Weighted clusters for the spin-3/2 Heisenberg model on the Union Jack lattice, J = (1, 1)

Spins 3/2 sit on the infinite Union Jack lattice (the dual of the tiling 4.8²). Its 2D cell has two sites (A, B), and A(1,0) is A shifted by (1,0) cells. Each cell's six bonds form two symmetry classes:
class 1, J₁ = 1: A–A(1,0), A–A(0,1) (making a connected net)
class 2, J₂ = 1: A–B, A–B(1,0), A–B(0,−1), A–B(1,−1) (making a connected net)
H = Σ J Sᵢ·Sⱼ counts each bond once, with ħ = 1. Bound the ground-state energy per site, e.

Bounds are rounded outwards (lower ones down, upper ones up), and a tiny safety margin can shift even round values. Unless stated otherwise, gaps and percentages come from the printed numbers.

Let c₁, c₂ be the means of ⟨S·S⟩ over each class. Then e = c₁ + 2c₂. Adding angular momenta shows c₁ + 2c₂ ≥ −21/4 on a triangle (A, B, A(0,1)). Multiplying by 1 gives e ≥ −5.2500.

Any state bounds e from above. These repeat a unit along the given cell vectors, perhaps with commuting or disjoint gates on top, so that interval arithmetic can evaluate them on the infinite lattice.
optimized unit | repeated by | e ≤
four unentangled spins | (1,1) (1,−1) | −3.375 + 10⁻⁶
four spins with 12 commuting gates exp(−iθSᶻSᶻ), one a bond, in local axes | (1,1) (1,−1) | −3.7315
one 8-site cluster | (2,−2) (1,1) | −3.6127
one 8-site cluster joined by four 2-site gates | (2,−2) (1,1) | −3.7202

For Anderson's cluster bound, spread one cell's total couplings, 2 for c₁ and 4 for c₂, over the matching terms in a cluster, to make an operator W. Averaged over its symmetry copies, ⟨W⟩ = 2e in the ground state, so e ≥ λ/2 for its lowest eigenvalue λ. The weights can be tuned, and other terms added with weights that cancel over equivalent places, since neither changes that average. These are five of 28 clusters tried with tuned weights, each the best trade-off of bound and simplicity in its size range, except IV, picked as a weaker contrast:
I, a class-1 bond with two of its twelve neighbours: A, A(1,0), B(1,0), B(1,−1)
II, B with its four neighbours: B, A, A(−1,0), A(0,1), A(−1,1)
III, a class-2 bond with four of its eight neighbours: A, B, A(−1,0), A(0,1), B(1,0), B(0,−1)
IV, a triangle with two of its eleven neighbours and one further site: A, B, A(0,1), A(1,0), A(1,1), B(2,0)
V, A with seven of its eight neighbours: A, A(−1,0), B, B(0,−1), A(0,1), A(0,−1), B(1,0), B(1,−1)

The table has certified lower bounds on e, with the number of free weights in brackets. The gap is from a row's best bound to the best trial state's energy, relative to that energy's magnitude, 3.7315.
cluster | sites | bonds by class | equal weights | tuned weights | added pair terms | added four-site terms | gap | seconds
I | 4 | 1+4 | −4.7501 | none free | none free | none free | 27% | <0.1
II | 5 | 4+4 | −4.5001 | none free | none free | none free | 21% | <0.1
III | 6 | 2+7 | −4.6950 | −4.3651 (3) | −4.3332 (6) | −4.3269 (7) | 16% | 0.4
IV | 6 | 4+4 | −6.2822 | −5.2501 (1) | −5.0757 (2) | −5.0459 (3) | 35% | 0.5
V | 8 | 3+10 | −4.6195 | −4.1647 (5) | −4.1121 (18) | not run | 10% | 25
On V, tuned weights close 51% of the gap from −4.6195 and added pair terms 5.9%. The 5 sites of II beat the 6 of IV by 0.5458.

Number the sites of V from 1 to 8. Each row's terms share its weight evenly.
for | terms | equal weight | mean in a ground state of that W | tuned weight
c₁ | 1–2 | 2/3 | −2.289 | 0.66
c₁ | 1–5, 1–6 | 4/3 | −1.926 | 1.34
c₂ | 1–3, 1–4 | 0.8 | 0.788 | 1.38
c₂ | 1–7, 1–8 | 0.8 | −0.729 | 0.83
c₂ | 2–3, 2–4 | 0.8 | −2.281 | 0.61
c₂ | 3–5, 4–6 | 0.8 | −2.679 | 0.6
c₂ | 5–7, 6–8 | 0.8 | −1.530 | 0.58
Equal weights let c₂ be −2.679 on 3–5 but 0.788 on the equivalent 1–3. Tuning gives these two terms the weights 0.30 and 0.69, and both means become −1.464 in a mixture of the tuned W's lowest states. For total Sᶻ = 2, 3, 4, 5, 6, W's lowest levels are −8.3296, −8.3296, −8.3296, −8.2522, −8.0231, and no other sector goes below the least of them. With these rounded weights, interval Cholesky factorization proves W ≥ −8.3296, so e ≥ −4.1648. The table's −4.1647 comes from a separate certificate, with the weights tuned to seven decimals.

That optimum still tells apart operators that the lattice makes equivalent. Added terms equalize the sets (a), (b) and (c) in turn, each the best of up to four tried, using eight of the 13 further free weights.
set | added terms | mean just before its turn | weight
(a) | (S·S)² on 1–3, 1–4 | 5.146 | 0.027
(a) | (S·S)² on 1–7, 1–8 | 5.396 | 0.097
(a) | (S·S)² on 2–3, 2–4 | 4.946 | −0.023
(a) | (S·S)² on 3–5, 4–6 | 5.014 | −0.01
(a) | (S·S)² on 5–7, 6–8 | 4.078 | −0.091
(b) | S·S on 3–4 | 2.080 | 0.147
(b) | S·S on 3–7, 4–8 | 2.148 | 0.236
(b) | S·S on 7–8 | 2.026 | −0.383
(c) | S·S on 2–7, 2–8 | −0.878 | 0.054
(c) | S·S on 3–6, 4–5 | −0.963 | 0.12
(c) | S·S on 5–8, 6–7 | −1.054 | −0.174
The seven earlier weights are now 0.643, 1.357, 1.336, 1.12, 0.495, 0.406, 0.643. With this rounding, W ≥ −8.2265, so e ≥ −4.1133, a gain of 0.0515. With unrounded weights, the three steps bring 78%, 11% and 11% of the gain. The table's −4.1121 comes from a separate certificate, with all 18 free weights tuned to seven decimals.

The best lower bound is the table's entry for V with added pair terms, whose certificate isn't printed. So −4.1121 ≤ e ≤ −3.7315, which is 0.3565 to 0.7371 below the unentangled state's −3.375. Diagonalizing 10 sites with periods (2,−1) (1,2) gives an uncertified −3.1300, which the upper bound rules out for the infinite lattice.
uncertified mean | optimum of cluster V | best trial state | difference × coefficient in e
c₁ | −1.2439 | −1.0721 | 0.1718
c₂ | −1.4341 | −1.3297 | 0.2088
The last column adds up to 0.3806, which is cluster V's gap.

Retuning cluster III, without added terms, at other values of J₂ gives these bounds, beside its uncertified means:
J₂ | e ≥ | c₁ | c₂
0.25 | −3.0736 | −2.92 | −0.31
0.5 | −3.3144 | −2.69 | −0.63
0.75 | −3.7415 | −2.06 | −1.12
1.25 | −5.2305 | −0.52 | −1.88
1.5 | −6.2530 | 0.63 | −2.29
2 | −8.7678 | 1.91 | −2.67
Used as a trial state at another J₂, the original ground state has energy e + (2c₂)(J₂ − 1), which can't be below that row's bound. Since e ≤ −3.7315, J₂ = 2 gives c₂ ≥ (−8.7678 + 3.7315)/2 ≥ −2.519 and J₂ = 0.25 gives c₂ ≤ (−3.0736 + 3.7315)/(−1.5) ≤ −0.438.